Weighted clusters for the spin-1 bilinear-biquadratic model on a modulated triangular lattice, J = (1, 0.3), b = 0.5

Spins 1 sit on an infinite triangular lattice with a periodic pattern of couplings. Its 2D cell has three sites (A1 to A3), and A2(1,0) is A2 shifted by (1,0) cells. Each cell's nine bonds form two symmetry classes:
class 1, J₁ = 1: A1–A2, A1–A3, A2–A3 (making triangles)
class 2, J₂ = 0.3: A1–A2(1,0), A1–A2(1,−1), A1–A3(0,−1), A1–A3(1,−1), A2–A3(−1,0), A2–A3(0,−1) (making a connected net)
H = Σ J [Sᵢ·Sⱼ + b (Sᵢ·Sⱼ)²] counts each bond once, with b = 0.5 and ħ = 1. Bound the ground-state energy per site, e.

Bounds are rounded outwards (lower ones down, upper ones up). Unless stated otherwise, gaps and percentages come from the printed numbers.

Let c₁, c₂ be the means of ⟨S·S⟩ over each class and q₁, q₂ those of ⟨(S·S)²⟩ over each class. Then e = c₁ + 0.6 c₂ + 0.5 q₁ + 0.3 q₂. One bond has S·S = −2, −1, 1 at total spin 0, 1, 2, with levels 0, −0.5, 1.5 in class 1; 0, −0.15, 0.45 in class 2. Term by term, e ≥ −0.5 − 2 × 0.15 = −0.8000.

Any state bounds e from above. These repeat a unit along the given cell vectors, perhaps with commuting or disjoint gates on top, so that interval arithmetic can evaluate them on the infinite lattice.
optimized unit | repeated by | e ≤
three unentangled spins | (1,0) (0,1) | 0.4236
one 9-site cluster | (1,1) (1,−2) | −0.1068
two 9-site clusters joined by five 3-site gates | (3,−3) (1,1) | −0.1068

For Anderson's cluster bound, spread one cell's total couplings, 3 for c₁, 1.8 for c₂, 1.5 for q₁ and 0.9 for q₂, over the matching terms in a cluster, to make an operator W. Averaged over its symmetry copies, ⟨W⟩ = 3e in the ground state, so e ≥ λ/3 for its lowest eigenvalue λ. The weights can be tuned, and other terms added with weights that cancel over equivalent places, since neither changes that average. These are six of 49 clusters tried with tuned weights, each the best trade-off of bound and simplicity in its size range, except III, picked as a weaker contrast:
I, A1 with two of its six neighbours and one further site: A1, A2, A3, A1(−1,1)
II, A1 with four of its six neighbours: A1, A2, A3, A2(1,0), A3(0,−1)
III, a class-2 triangle with three of its nine neighbours: A1, A2(1,0), A3(1,−1), A3, A1(1,0), A2(1,−1)
IV, A1 with its six neighbours: A1, A2, A3, A2(1,0), A3(0,−1), A2(1,−1), A3(1,−1)
V, A1 with its six neighbours and one further site: A1, A2(1,−1), A3(1,−1), A1(1,−1), A2(1,0), A3(0,−1), A2, A3
VI, A1 with its six neighbours and three further sites: A1, A2(1,−1), A3(1,−1), A1(1,−1), A2(1,0), A3(0,−1), A2, A3, A1(1,0), A1(0,−1)

The table has certified lower bounds on e, with the number of free weights in brackets. The gap is from a row's best bound to the best trial state's energy, relative to 1.1735, that state's depth below the infinite-temperature energy 16/15.
cluster | sites | bonds by class | equal weights | tuned weights | added pair terms | added four-site terms | gap | seconds
I | 4 | 3+2 | −0.2803 | −0.2220 (2) | none free | none free | 9.8% | <0.1
II | 5 | 3+4 | −0.2129 | −0.1961 (4) | none free | −0.1956 (5) | 7.6% | 0.2
III | 6 | 3+6 | −0.3845 | −0.2837 (2) | none free | none free | 15% | 0.1
IV | 7 | 4+8 | −0.2478 | −0.1548 (10) | −0.1490 (12) | −0.1482 (16) | 3.5% | 0.8
V | 8 | 6+8 | −0.1949 | −0.1506 (12) | −0.1472 (18) | −0.1466 (33) | 3.4% | 4
VI | 10 | 8+10 | −0.1767 | −0.1482 (16) | −0.1450 (32) | not run | 3.3% | 36
On VI, tuned weights close 41% of the gap from −0.1767 and added pair terms 4.6%. The 5 sites of II beat the 6 of III by 0.0881.

Number the sites of V from 1 to 8. Each row's terms share its weight evenly.
for | terms | equal weight | mean in a ground state of that W | tuned weight
c₁ | 1–7, 1–8 | 1 | −0.911 | 2.5712
c₁ | 2–3 | 0.5 | −0.903 | 0.0726
c₁ | 2–4, 3–4 | 1 | −0.989 | 0.1445
c₁ | 7–8 | 0.5 | −0.974 | 0.2117
c₂ | 1–2, 1–3 | 0.45 | −0.131 | 0.9198
c₂ | 1–5, 1–6 | 0.45 | −0.078 | 0.6414
c₂ | 2–6, 3–5 | 0.45 | −0.614 | 0.0611
c₂ | 5–8, 6–7 | 0.45 | −0.771 | 0.1777
q₁ | 1–7, 1–8 | 0.5 | 1.029 | 1.421
q₁ | 2–3 | 0.25 | 1.101 | 0.0593
q₁ | 2–4, 3–4 | 0.5 | 1.059 | 0.2213
q₁ | 7–8 | 0.25 | 1.248 | −0.2016
q₂ | 1–2, 1–3 | 0.225 | 1.356 | 0.4116
q₂ | 1–5, 1–6 | 0.225 | 1.143 | 0.3991
q₂ | 2–6, 3–5 | 0.225 | 1.619 | 0.0129
q₂ | 5–8, 6–7 | 0.225 | 1.839 | 0.0764
Equal weights let c₂ be −0.771 on 5–8 but −0.078 on the equivalent 1–5. Tuning gives these two terms the weights 0.089 and 0.32, and both means become −0.214 in a mixture of the tuned W's lowest states. For total Sᶻ = 0, 1, 2, 3, 4, W's lowest levels are −0.4516, −0.4515, −0.4515, −0.3747, −0.3744, and no other sector goes below the least of them. With these rounded weights, interval Cholesky factorization proves W ≥ −0.4516, so e ≥ −0.1506.

That optimum still tells apart operators that the lattice makes equivalent. Added terms equalize the sets (a), (b) and (c) in turn, each the best of up to four tried, using three of the six further free weights.
set | added terms | mean just before its turn | weight
(a) | S·S on 2–5, 3–6 | 0.385 | 0.0718
(a) | S·S on 2–7, 3–8 | 0.195 | −0.0718
(b) | (S·S)² on 2–5, 3–6 | 1.305 | 0.0205
(b) | (S·S)² on 2–7, 3–8 | 1.259 | −0.0205
(c) | S·S on 2–8, 3–7 | −0.076 | 0.0112
(c) | S·S on 4–5, 4–6 | −0.115 | −0.0112
The 16 earlier weights are now 2.507, 0.0514, 0.0539, 0.3877, 0.8101, 0.6762, 0.0522, 0.2615, 1.4501, −0.0039, 0.0297, 0.0241, 0.3965, 0.3856, 0.0186, 0.0993. With this rounding, W ≥ −0.4418, so e ≥ −0.1473, a gain of 0.0033. With unrounded weights, the three steps bring 91%, 6% and 3% of the gain. The table's −0.1472 comes from a separate certificate, with all 18 free weights tuned to seven decimals.

The best lower bound is the table's entry for VI with added pair terms, whose certificate isn't printed. So −0.1450 ≤ e ≤ −0.1068, which is 0.5304 to 0.5686 below the unentangled state's 0.4236. Diagonalizing 12 sites with periods (2,−2) (1,1) gives an uncertified −0.1356.
uncertified mean | optimum of cluster VI | best trial state | difference × coefficient in e
c₁ | −0.9671 | −0.9958 | −0.0287
c₂ | −0.1826 | −0.0271 | 0.0933
q₁ | 1.0437 | 1.0063 | −0.0187
q₂ | 1.3661 | 1.3402 | −0.0078
The last column adds up to 0.0381, which differs from cluster VI's gap of 0.0382 owing to rounding.

Retuning cluster V, without added terms, at other values of b gives these bounds, beside its uncertified means:
b | e ≥ | c₁ | c₂ | q₁ | q₂
−0.1 | −1.3919 | −0.79 | −0.58 | 1.57 | 1.65
0.1 | −0.9348 | −0.90 | −0.41 | 1.21 | 1.48
0.3 | −0.5324 | −0.94 | −0.29 | 1.10 | 1.41
0.7 | 0.2200 | −0.97 | −0.16 | 1.03 | 1.34
0.9 | 0.5833 | −0.96 | −0.12 | 1.02 | 1.31
1.3 | 1.2957 | −0.95 | −0.08 | 1.01 | 1.26
Used as a trial state at another b, the original ground state has energy e + (q₁ + 0.6 q₂)(b − 0.5), which can't be below that row's bound. Since e ≤ −0.1068, b = 1.3 gives q₁ + 0.6 q₂ ≥ (1.2957 + 0.1068)/0.8 ≥ 1.753 and b = 0.1 gives q₁ + 0.6 q₂ ≤ (−0.9348 + 0.1068)/(−0.4) ≤ 2.070.